Ising chain, with J₁, J₂, J₄, K and h

An infinite chain has spins σ = ±1. The energy is the sum over i of w = J₁σᵢ₋₁σᵢ + J₂σᵢ₋₂σᵢ + J₄σᵢ₋₄σᵢ + Kσᵢ₋₃σᵢ₋₂σᵢ₋₁σᵢ − hσᵢ. Bound the least energy per site, E₀, over all sequences, for (J₁, J₂, J₄, K, h) = (1, 2, −2, −2, 4), (−9, 7, 3, 6, 23) and (6, −3, 5, 1, 1).

A sequence is a walk v → v′ on 16 states, the last four symbols, and w(x) is the cost of appending x. For any function u, u(v′) − u(v) telescopes, so E₀ ≥ min [w + u(v′) − u(v)] over all steps. Any cycle's mean cost is an upper bound, and the best u reaches the minimum mean cycle.

For (1, 2, −2, −2, 4), no step is cheaper than appending + to ++−−, so E₀ ≥ −1 − 2 − 2 − 2 − 4 = −11. Let fₖ(v) = min [w + fₖ₋₁(v′)], with f₀ = 0, be the least cost of k steps from v.

v | w(+) | w(−) | f₁ | f₂ | f₃ | f₄
++++ | −5 | 5 | −5 | −10 | −15 | −20
+++− | −3 | 3 | −3 | −8 | −17 | −20
++−+ | −5 | 5 | −5 | −6 | −7 | −16
++−− | −11 | 11 | −11 | −20 | −23 | −24
+−++ | −1 | 1 | −1 | −2 | −11 | −20
+−+− | −7 | 7 | −7 | −8 | −13 | −14
+−−+ | −9 | 9 | −9 | −12 | −13 | −24
+−−− | −7 | 7 | −7 | −12 | −15 | −16
−+++ | −1 | 1 | −1 | −6 | −11 | −16
−++− | 1 | −1 | −1 | −12 | −21 | −24
−+−+ | −1 | 1 | −1 | −6 | −7 | −12
−+−− | −7 | 7 | −7 | −16 | −19 | −20
−−++ | 3 | −3 | −3 | −4 | −15 | −24
−−+− | −3 | 3 | −3 | −4 | −13 | −16
−−−+ | −5 | 5 | −5 | −8 | −9 | −20
−−−− | −3 | 3 | −3 | −8 | −11 | −12

Cutting the walk into free pieces of k steps gives E₀ ≥ min fₖ/k = −11, −10, −23/3, −6. Karp's algorithm finds the cycle (++−−), which gives E₀ ≤ −6, leaving gaps of 51%, 41%, 17%, 0. Gaps are relative to the full range of the energy per site, from the minimum to the maximum mean cycle, 49/5. Take u = min [fₖ + 6k] over k = 0 to 4. Then no excess Δ = w + u(v′) − u(v) + 6 is negative:

v | u | Δ(+) | Δ(−)
++++ | 0 | 1 | 11
+++− | 0 | 3 | 1
++−+ | 0 | 1 | 10
++−− | −8 | 0 | 24
+−++ | 0 | 5 | 4
+−+− | −1 | 0 | 10
+−−+ | −3 | 0 | 18
+−−− | −1 | 0 | 14
−+++ | 0 | 5 | 7
−++− | −3 | 10 | 0
−+−+ | 0 | 5 | 6
−+−− | −4 | 0 | 16
−−++ | 0 | 9 | 0
−−+− | 0 | 3 | 5
−−−+ | 0 | 1 | 11
−−−− | 0 | 3 | 9

Δ vanishes along ++−− → +−−+ → −−++ → −++− → ++−−, which repeats (++−−), so E₀ = J₄ + K − J₂ = −6. No other cycle ties. A cheapest fault, …(++−−) ++−++−− (++−−)…, pays 10 on −++− → ++−+, 1 on ++−+ → +−++ and 4 on +−++ → −++−, or 15 in all. Now vary J₄ alone. As E₀ is concave, certificates at the crossings and limits (not shown) prove the whole table.

a ground state | E₀ | range
(++−−) | J₄ − 4 | J₄ ≤ 5/4
(++++−−) | (−7 − J₄)/3 | 5/4 ≤ J₄ ≤ 11/4
(++−+−−+−) | (−1 − 2J₄)/2 | J₄ ≥ 11/4

For (−9, 7, 3, 6, 23), no step is cheaper than appending + to −+−+, so E₀ ≥ −9 − 7 − 3 − 6 − 23 = −48.

v | w(+) | w(−) | f₁ | f₂ | f₃ | f₄
++++ | −16 | 16 | −16 | −32 | −48 | −64
+++− | −10 | 10 | −10 | −52 | −80 | −102
++−+ | −42 | 42 | −42 | −70 | −92 | −108
++−− | −12 | 12 | −12 | −42 | −76 | −98
+−++ | −28 | 28 | −28 | −50 | −66 | −82
+−+− | 2 | −2 | −2 | −46 | −74 | −96
+−−+ | −30 | 30 | −30 | −64 | −86 | −102
+−−− | −24 | 24 | −24 | −60 | −94 | −116
−+++ | −22 | 22 | −22 | −38 | −54 | −70
−++− | −16 | 16 | −16 | −58 | −86 | −108
−+−+ | −48 | 48 | −48 | −76 | −98 | −114
−+−− | −18 | 18 | −18 | −48 | −82 | −104
−−++ | −34 | 34 | −34 | −56 | −72 | −88
−−+− | −4 | 4 | −4 | −52 | −80 | −102
−−−+ | −36 | 36 | −36 | −70 | −92 | −108
−−−− | −30 | 30 | −30 | −66 | −100 | −122

So E₀ ≥ min fₖ/k = −48, −38, −100/3, −61/2. Karp's algorithm finds the cycle (++++−), which gives E₀ ≤ −86/5, leaving gaps of 65%, 44%, 34%, 28%. Gaps are relative to the full range, 236/5. Take u = min [fₖ + (86/5)k] over k = 0 to 4. Then no excess Δ = w + u(v′) − u(v) + 86/5 is negative:

v | u | Δ(+) | Δ(−)
++++ | 0 | 6/5 | 0
+++− | −166/5 | 0 | 156/5
++−+ | −202/5 | 0 | 362/5
++−− | −146/5 | 0 | 56/5
+−++ | −78/5 | 0 | 108/5
+−+− | −136/5 | 0 | 36/5
+−−+ | −172/5 | 0 | 242/5
+−−− | −236/5 | 0 | 176/5
−+++ | −24/5 | 0 | 54/5
−++− | −196/5 | 0 | 216/5
−+−+ | −232/5 | 0 | 422/5
−+−− | −176/5 | 0 | 116/5
−−++ | −108/5 | 0 | 168/5
−−+− | −166/5 | 0 | 96/5
−−−+ | −202/5 | 0 | 302/5
−−−− | −266/5 | 0 | 236/5

Δ vanishes along +++− → ++−+ → +−++ → −+++ → ++++ → +++−, which repeats (++++−), so E₀ = (J₁ + J₂ + J₄ − 3K − 3h)/5 = −86/5. No other cycle ties. A cheapest fault, …(++++−) +++++− (++++−)…, pays 6/5 on ++++ → ++++. Now vary h ≥ 0 alone.

a ground state | E₀ | range
(+++−−−) | −25/3 | 0 ≤ h ≤ 10/3
(++++−−−) | (−55 − h)/7 | 10/3 ≤ h ≤ 39/4
(++++−) | (−17 − 3h)/5 | 39/4 ≤ h ≤ 26
(+) | 7 − h | h ≥ 26

For (6, −3, 5, 1, 1), no step is cheaper than appending + to −++−, so E₀ ≥ −6 − 3 − 5 − 1 − 1 = −16.

v | w(+) | w(−) | f₁ | f₂ | f₃ | f₄
++++ | 8 | −8 | −8 | −14 | −26 | −30
+++− | −6 | 6 | −6 | −18 | −22 | −24
++−+ | 12 | −12 | −12 | −16 | −18 | −30
++−− | 2 | −2 | −2 | −12 | −26 | −28
+−++ | 6 | −6 | −6 | −22 | −34 | −38
+−+− | −4 | 4 | −4 | −6 | −18 | −32
+−−+ | 14 | −14 | −14 | −28 | −30 | −34
+−−− | 0 | 0 | 0 | −10 | −18 | −28
−+++ | −2 | 2 | −2 | −10 | −16 | −28
−++− | −16 | 16 | −16 | −28 | −32 | −34
−+−+ | 2 | −2 | −2 | −6 | −20 | −32
−+−− | −8 | 8 | −8 | −22 | −36 | −38
−−++ | −4 | 4 | −4 | −12 | −24 | −28
−−+− | −14 | 14 | −14 | −16 | −20 | −34
−−−+ | 4 | −4 | −4 | −18 | −20 | −24
−−−− | −10 | 10 | −10 | −14 | −28 | −30

So E₀ ≥ min fₖ/k = −16, −14, −12, −19/2. Karp's algorithm finds the cycle (++−+−−+−), which gives E₀ ≤ −8, leaving gaps of 44%, 33%, 22%, 8.3%. Gaps are relative to the full range, 18. Take u = min [fₖ + 8k] over k = 0 to 4. Then no excess Δ = w + u(v′) − u(v) + 8 is negative:

v | u | Δ(+) | Δ(−)
++++ | −2 | 16 | 0
+++− | −2 | 0 | 14
++−+ | −4 | 14 | 0
++−− | −2 | 0 | 8
+−++ | −10 | 24 | 0
+−+− | 0 | 4 | 0
+−−+ | −12 | 34 | 0
+−−− | 0 | 6 | 4
−+++ | 0 | 4 | 8
−++− | −12 | 0 | 34
−+−+ | 0 | 0 | 6
−+−− | −12 | 0 | 28
−−++ | 0 | 4 | 0
−−+− | −6 | 0 | 16
−−−+ | −2 | 14 | 0
−−−− | −4 | 0 | 18

Δ vanishes along −−+− → −+−+ → +−++ → −++− → ++−+ → +−+− → −+−− → +−−+ → −−+−, which repeats (++−+−−+−), so E₀ = (−J₁ − 2J₄)/2 = −8. No other cycle ties. A cheapest fault, …(++−+−−+−) ++−+−++−+−−+− (++−+−−+−)…, pays 4 on +−+− → −+−+. Now vary h ≥ 0 alone.

a ground state | E₀ | range
(++−+−−+−) | −8 | 0 ≤ h ≤ 5
(++−+−) | (−35 − h)/5 | 5 ≤ h ≤ 35/2
(++++−+−) | (−21 − 3h)/7 | 35/2 ≤ h ≤ 21
(+) | 9 − h | h ≥ 21